O(6) quantum rotors on the honeycomb lattice with second neighbours

Each site of the infinite honeycomb lattice with second neighbours (short bonds to first and long bonds to second neighbours) has a unit vector n with 6 components, whose squared angular momentum L² has levels l(l + 4). A site has 3 short bonds and 6 long bonds.
H = ½ Σ L_i² − Σ_short n_i·n_j − 0.1 Σ_long n_i·n_j.
Bound the ground-state energy per site, e.

Bounds are rounded outwards (lower ones down, upper ones up). Gaps come from the printed bounds.

Write the coupling as −1.8n·γn, where the matrix γ has 5/18 on short bonds and 1/36 on long bonds. Then −1 ≤ γ ≤ 1, and dropping L² gives e ≥ −1.8. Next give each bond the share |γ_ij| of its ends' kinetic energy. Its ground state is rotation invariant, and there it is |γ_ij| times the pendulum L² − 3.6 cos θ, with cos θ = n_i·n_j, which is tridiagonal on the zonal harmonics C_l, since cos θ C_l = ((l + 4)C_(l+1) + l C_(l−1))/(2l + 4). Its off-diagonal entries are negative, so putting any positive numbers in place of the C_l bounds it by the least ratio of a row's value to its C_l. Successive ratios C_l/C_(l−1) = 0.116, 0.0734, 0.0572, 1, 1, … give at least −0.4176. The shares add up to ½ per site, so e ≥ −0.209.

Completing a square gives L_i² ≥ div F_i − F_i² for any tangent field F_i. For a matrix B = b(γ), let F_i be the part of (Bn)_i tangent to the sphere, and s = n_i·(Bn)_i. Then L_i² ≥ 5(B_ii − s) + s² − (Bn)_i², and s² − 5s ≥ −25/4. What is left of H is a quadratic form in unit vectors, which its extreme eigenvalue bounds, so
e ≥ (5/2) tr b − 25/8 − ½ max(b² + 3.6γ),
with the trace taken per site and the maximum over −1 ≤ γ ≤ 1. Closed walks, with steps u = 5/18 and v = 1/36, give tr γ² = 3u² + 6v² = 17/72, tr γ³ = 18u²v + 12v³ = 151/3888, tr γ⁴ = 15u⁴ + 180u²v² + 90v⁴ ≈ 0.100, tr γ⁵ = 240u⁴v + 1260u²v³ + 360v⁵ ≈ 0.0418 and tr γ⁶ = 93u⁶ + 3240u⁴v² + 9450u²v⁴ + 2040v⁶ ≈ 0.0580, while tr γ = 0.
b = 2.67 − 0.674γ has tr b = 2.67 and b² + 3.6γ = 7.1289 + 0.00084γ + 0.454276γ² ≤ 7.5841, so e ≥ −0.243.
b = 2.602 − 0.705γ − 0.114γ² has tr b ≈ 2.57508 and b² + 3.6γ = 6.770404 − 0.06882γ − 0.096231γ² + 0.16074γ³ + 0.012996γ⁴ ≤ 6.7793, so e ≥ −0.077.
b = 2.587 − 0.697γ − 0.104γ² − 0.028γ³ has tr b ≈ 2.561357 and b² + 3.6γ = 6.692569 − 0.006278γ − 0.052287γ² + 0.000104γ³ + 0.049848γ⁴ + 0.005824γ⁵ + 0.000784γ⁶ ≤ 6.6928, so e ≥ −0.069.
The spherical model's b = √(6.65 − 3.6γ) has tr b ≥ 2.5543 by Gauss quadrature, so e ≥ −0.065.

From above, independent rotors with |ψ|² = exp(κ cos θ) have ⟨cos θ⟩ = m(κ) = I₃(κ)/I₂(κ) and energy (5/8)κm − 1.8m². No κ that was tried goes below 0. Let h = 3.6γn. The Jastrow state |ψ|² = exp(½β Σ n·h) has, by parts, the energy ((5/8)β − ½)⟨n·h⟩. Take β = 0.38. Given the neighbours, n·h has the mean |h|m(β|h|). As m(x)/x falls, |h| ≤ 3.6, and ⟨h²⟩ ≥ 3.06 by Griffiths' inequality, ⟨n·h⟩ ≥ 0.85m(1.368) ≥ 0.18668, and e ≤ −0.049. Let |ψ|² be the distribution of the directions of Gaussian vectors, each component with covariance R = (3.6 + 4.8 − 3.6γ)^(−1/2). Their correlation ρ ≥ 0.0639 and 0.0126 across bonds gives ⟨n_i·n_j⟩ = (75π/256)ρ ₂F₁(½, ½; 4; ρ²) ≥ 0.0588 and 0.0115. The kinetic energy is ⅛ of the Fisher information under rotations, which forgetting the lengths can't raise. So it is at most (15/4)(R_ii (R⁻¹)_ii − 1) ≤ 0.0470, and e ≤ 0.0470 − 3/2 × 0.0588 − 0.3 × 0.0115 ≤ −0.044.

The table collects the lower bounds, by the degree of b. Gaps to −0.049 are relative to the best trial state's |e|, 0.049.
method | e ≥ | gap | seconds
single bonds | −0.209 | 327% | –
degree 1 | −0.243 | 396% | 0.003
degree 2 | −0.077 | 57% | 0.005
degree 3 | −0.069 | 41% | 0.01
degree 5 | −0.065 | 33% | 0.01
degree 8 | −0.065 | 33% | 0.02
square root | −0.065 | 33% | 0.2
So −0.065 ≤ e ≤ −0.049. Second-order perturbation theory gives −(3/2 × 1 + 3 × 0.01)/30 ≈ −0.051, which isn't excluded. Spin waves give −1.8 + 5/2 × 1.818 ≈ 2.75, above a trial state.

With the coupling scaled, and the better lower bound's gap relative to the size of the upper bound:
factor | e ≥ (bonds) | e ≥ (square root) | e ≤ | state | gap
1/8 | −0.003375 | −0.000966 | −0.000796 | Jastrow | 21%
1/4 | −0.01351 | −0.00388 | −0.00317 | Jastrow | 22%
1/2 | −0.0535 | −0.0157 | −0.0126 | Jastrow | 25%
2 | −0.762 | −0.271 | −0.186 | Gaussian | 46%
4 | −2.47 | −1.24 | −0.83 | Gaussian | 49%
16 | −17.41 | −13.75 | −12.68 | product | 8.4%